Spin-3/2 Ising model on the hexagonal lattice of chains, with J₁, J₂, J₃, h and D

The infinite hexagonal lattice of chains consists of the integer points (x, y, z), with metric R² = 3x² + 3xy + 3y² + 2z². Each site has a doubled spin S = ±1 or ±3, and H = Σ J SᵢSⱼ + Σ D Sᵢ² − Σ h Sᵢ, counting each pair once, with couplings labelled by symmetry class.

class | R² | example | pairs per site
1 | 2 | (0,0,0) to (0,0,1) | 1
2 | 3 | (0,0,0) to (1,0,0) | 3
3 | 5 | (0,0,0) to (1,0,1) | 6

Bound the ground-state energy per site, E₀, for (J₁, J₂, J₃, h, D) = (6, 4, −2, 77, 10), (3, 1, 1, 46, 1), (20, 13, 21, 844, 70) and (3, 3, −1, 17, 2).

With spatial averages M = ⟨S⟩, Q = ⟨S²⟩ and C = ⟨SᵢSⱼ⟩, the energy per site is E = J₁C₁ + 3J₂C₂ + 6J₃C₃ − hM + DQ. An inequality that holds in every state of a small cluster can be averaged over all the cluster's symmetry images. That makes it a linear constraint on these moments in any configuration, periodic or not. Below, a, b, c, … are the values on a cluster's sites, in order, and brackets give the classes of their pairs. Each step adds a constraint that the last optimum violates, and minimizes E again. The steps were picked from a wider search, with the final certificate known.

For (6, 4, −2, 77, 10), E = −77M + 10Q + 6C₁ + 12C₂ − 12C₃. Term by term, E ≥ −491 at the moments (M, Q, C₁, C₂, C₃) = (3, 1, −9, −9, 9).
On the site a (0,0,0), ⟨(a−2)²⟩ = 4 − 4M + Q ≥ 1, as the sum is odd, so L₁ = 3 − 4M + Q ≥ 0. It was −8 at the last optimum; now linear programming gives E ≥ −411 at (3, 9, −9, −9, 9).
On (0,0,0), (0,0,1) [in class 1], (a+b−3)² ≥ 1 gives L₂ = 4 − 6M + Q + C₁ ≥ 0. It was −14; now E ≥ −327 at (3, 9, 5, −9, 9).
On the sites of L₂, −3a − 3b + ab ≥ −9 in all 4² states, so L₃ = 9 − 6M + C₁ ≥ 0. It was −4; now E ≥ −303 at (3, 9, 9, −9, 9).
On the triangle a (0,0,0), b (0,1,0), c (1,0,1) [ab in class 2; ac, bc in 3], (a+b−c−2)² ≥ 1 gives L₄ = 3 − 4M + 3Q + 2C₂ − 4C₃ ≥ 0. It was −36; now E ≥ −195 at (3, 9, 9, −9, 0).
On (0,0,0), (1,0,0), (0,1,0) [all pairs in class 2], (a+b+c−6)² ≥ 1 gives L₅ = 35 − 36M + 3Q + 6C₂ ≥ 0. It was −100; now E ≥ −1030/9 at (2/9, 9, −23/3, −9, 25/9).
On a (0,0,0), b (1,0,0), c (0,1,0), d (0,0,1), e (1,0,1) [ad, be in 1; ab, ac, bc, de in 2; ae, bd, cd, ce in 3], ⟨(a+b+2c−d−e−3)²⟩ = 9 − 12M + 8Q − 4C₁ + 12C₂ − 12C₃ ≥ 1, so L₆ = 2 − 3M + 2Q − C₁ + 3C₂ − 3C₃ ≥ 0. It was −25/3; now E ≥ −289/3 at (5/3, 5, 1, 5/3, 11/3).
The certificate is E + 289/3 = (1/3)L₂ + 8L₃ + (5/4)L₄ + (5/12)L₅ + (7/3)L₆, in which no term is negative. From above, a search of periodic cells suggests S = −1 where 2x − 2y + 3z ≡ 0 mod 6; S = +1 for 1, 5; otherwise S = +3 (6-site cell). Per cell SᵢSⱼ sums to 6 over 6, 30 over 18 and 132 over 36 pairs, which matches the optimum, so E₀ = −289/3.
Relative to the ordering energy (a uniformly random configuration’s energy minus this one’s), 50 + 289/3 = 439/3, the gap went 270%, 215%, 158%, 141%, 67%, 12%, 0, and dropping one constraint reopens it to 0.91% (L₂), 22% (L₃), 1.1% (L₄), 1.1% (L₅) or 12% (L₆). For general couplings the multipliers are (12J₁ + 27J₂ + 42J₃ − 2h + 6D)/6 on L₂, (2J₁ + 3J₂ − 6J₃ − 2D)/2 on L₃, (h − 6J₁ − 18J₂ − 18J₃)/4 on L₄, (h − 6J₁ − 12J₂ − 6J₃)/12 on L₅ and (6J₁ + 18J₂ + 12J₃ − h)/3 on L₆. Varying J₂ alone, the proof holds for 106/27 ≤ J₂ ≤ 77/18.

For (3, 1, 1, 46, 1), E = −46M + Q + 3C₁ + 3C₂ + 6C₃. With L₁ to L₆, E ≥ −133 at (3, 9, 9, 23/3, −9).
On (0,0,0), (1,0,1) [in class 3], −3a − 3b + ab ≥ −9 in all 4² states, so L₇ = 9 − 6M + C₃ ≥ 0. It was −18; now E ≥ −305/3 at (0, 19/3, −9, −9, −9).
On the rectangle a (0,0,0), b (1,0,0), c (0,0,1), d (1,0,1), add these lines, whose means follow the arrows:
  −3(a + b + c + d) → −12M
  ac + bd → 2C₁
  ab + cd → 2C₂
  ad + bc → 2C₃
Over 4⁴ states the least sum is −18, so L₈ = 9 − 6M + C₁ + C₂ + C₃ ≥ 0. It was −18; now E ≥ −571/9 at (13/9, 5, −1/3, 1/3, −1/3).
On a (0,0,0), b (1,0,0), c (0,1,0), d (0,0,1), e (1,0,1), f (0,1,1) [ad, be, cf in 1; ab, ac, bc, de, df, ef in 2; ae, af, bd, bf, cd, ce in 3], ⟨(a+b+c+d+e+f−7)²⟩ = 49 − 84M + 6Q + 6C₁ + 12C₂ + 12C₃ ≥ 1, so L₉ = 8 − 14M + Q + C₁ + 2C₂ + 2C₃ ≥ 0. It was −68/9; now E ≥ −55 at (1, 9, −3, 3, −3).
The certificate is E + 55 = (5/4)L₃ + 3L₇ + (1/2)L₈ + (5/4)L₉ + (1/4)(9 − Q). Take S = −3 where 2x − 2y + 3z ≡ 0, 2 mod 6; otherwise S = +3 (6-site cell). Per cell SᵢSⱼ sums to −18 over 6, 54 over 18 and −108 over 36 pairs, which matches the optimum, so E₀ = −55.
Relative to the ordering energy, 5 + 55 = 60, the gap went 130%, 78%, 14%, 0, and dropping one constraint reopens it to 8.3% (L₃), 43% (L₇), 3.3% (L₈) or 14% (L₉). For general couplings the multipliers are (2J₁ − 6J₂ − 36J₃ + h)/8 on L₃, 6J₃ − 3J₂ on L₇, (6J₁ − 6J₂ + 36J₃ − h)/4 on L₈, (18J₂ + h − 6J₁ − 36J₃)/8 on L₉ and (18J₂ + h − 6J₁ − 36J₃ − 8D)/8 on (9 − Q). Varying h alone, the proof holds for 44 ≤ h ≤ 48.

For (20, 13, 21, 844, 70), E = −844M + 70Q + 20C₁ + 39C₂ + 126C₃. With L₁ to L₉, E ≥ −937 at (1, 1, 1, 5, −3).
On the sites of L₇, (a+b−3)² ≥ 1 gives L₁₀ = 4 − 6M + Q + C₃ ≥ 0. It was −4; now E ≥ −4675/6 at (23/12, 5, 5/2, 19/6, 5/2).
On the sites of L₉, ⟨(a+b+c+d+e+f−9)²⟩ = 81 − 108M + 6Q + 6C₁ + 12C₂ + 12C₃ ≥ 1, so L₁₁ = 40 − 54M + 3Q + 3C₁ + 6C₂ + 6C₃ ≥ 0. It was −7; now E ≥ −2257/3 at (4/3, 5, −1, 13/3, −1).
The certificate is E + 2257/3 = (1/2)L₃ + (73/2)L₇ + 8L₉ + (101/2)L₁₀ + (23/6)L₁₁. Take S = +1 where 2x − 2y + 3z ≡ 0 mod 6; S = −1 for 2, 4; otherwise S = +3 (6-site cell). Per cell SᵢSⱼ sums to −6 over 6, 78 over 18 and −36 over 36 pairs, which matches the optimum, so E₀ = −2257/3.
Relative to the ordering energy, 350 + 2257/3 = 3307/3, the gap went 17%, 2.4%, 0, and dropping one constraint reopens it to 13% (L₇), 3.4% (L₉), 17% (L₁₀) or 2.4% (L₁₁). Dropping just L₃ costs nothing. The simpler choice of S = +3 where z ≡ 0 mod 2; otherwise S = −1 (2-site cell) has moments (1, 5, −3, 5, −3), so the certificate's nonzero term is L₁₁ = 4, and it lies (23/6)·4 = 46/3 above the lower bound.

For (3, 3, −1, 17, 2), E = −17M + 2Q + 3C₁ + 9C₂ − 6C₃. With L₁ to L₁₁, E ≥ −163/2 at (0, 9, −9, −29/6, 29/6).
On the sites of L₄, ab − ac − bc ≥ −9 in all 4³ states, so L₁₂ = 9 + C₂ − 2C₃ ≥ 0. It was −11/2; now E ≥ −71 at (−3/2, 23/4, −9, −9, 0).
On (0,0,0), (1,0,0) [in class 2], (a+b−1)² ≥ 1 gives L₁₃ = −2M + Q + C₂ ≥ 0. It was −1/4; now E ≥ −141/2 at (−3/2, 6, −9, −9, 0).
On the sites of L₅, ab + ac + bc ≥ −9 in all 4³ states, so L₁₄ = 3 + C₂ ≥ 0. It was −6; now E ≥ −62 at (0, 5, −9, −3, 3).
On the sites of L₂, (a+b−1)² ≥ 1 gives L₁₅ = −2M + Q + C₁ ≥ 0. It was −4; now E ≥ −995/17 at (11/17, 109/17, −87/17, −3, 3).
On the sites of L₉, ⟨(a+b+c+d+e+f−3)²⟩ = 9 − 36M + 6Q + 6C₁ + 12C₂ + 12C₃ ≥ 1, so L₁₆ = 4 − 18M + 3Q + 3C₁ + 6C₂ + 6C₃ ≥ 0. It was −64/17; now E ≥ −169/3 at (1/3, 23/3, −7, −3, 3).
The certificate is E + 169/3 = L₃ + (19/4)L₁₂ + (3/4)L₁₄ + (1/4)L₁₅ + (7/12)L₁₆. Take S = −1 where 2x − 2y + 3z ≡ 0 mod 6; S = −3 for 4, 5; otherwise S = +3 (6-site cell). Per cell SᵢSⱼ sums to −42 over 6, −54 over 18 and 108 over 36 pairs, which matches the optimum, so E₀ = −169/3.
Relative to the ordering energy, 10 + 169/3 = 199/3, the gap went 38%, 22%, 21%, 8.5%, 3.3%, 0, and dropping one constraint reopens it to 0.75% (L₃), 24% (L₁₂), 0.50% (L₁₅) or 3.3% (L₁₆). Dropping just L₁₄ costs nothing. As C₃ = 3 − (1/2)L₁₂ + (1/2)L₁₄, any configuration within ε of E₀ has 3 − (2/19)ε ≤ C₃ ≤ 3 + (2/3)ε.

The searches whose results were kept took 0.5 s.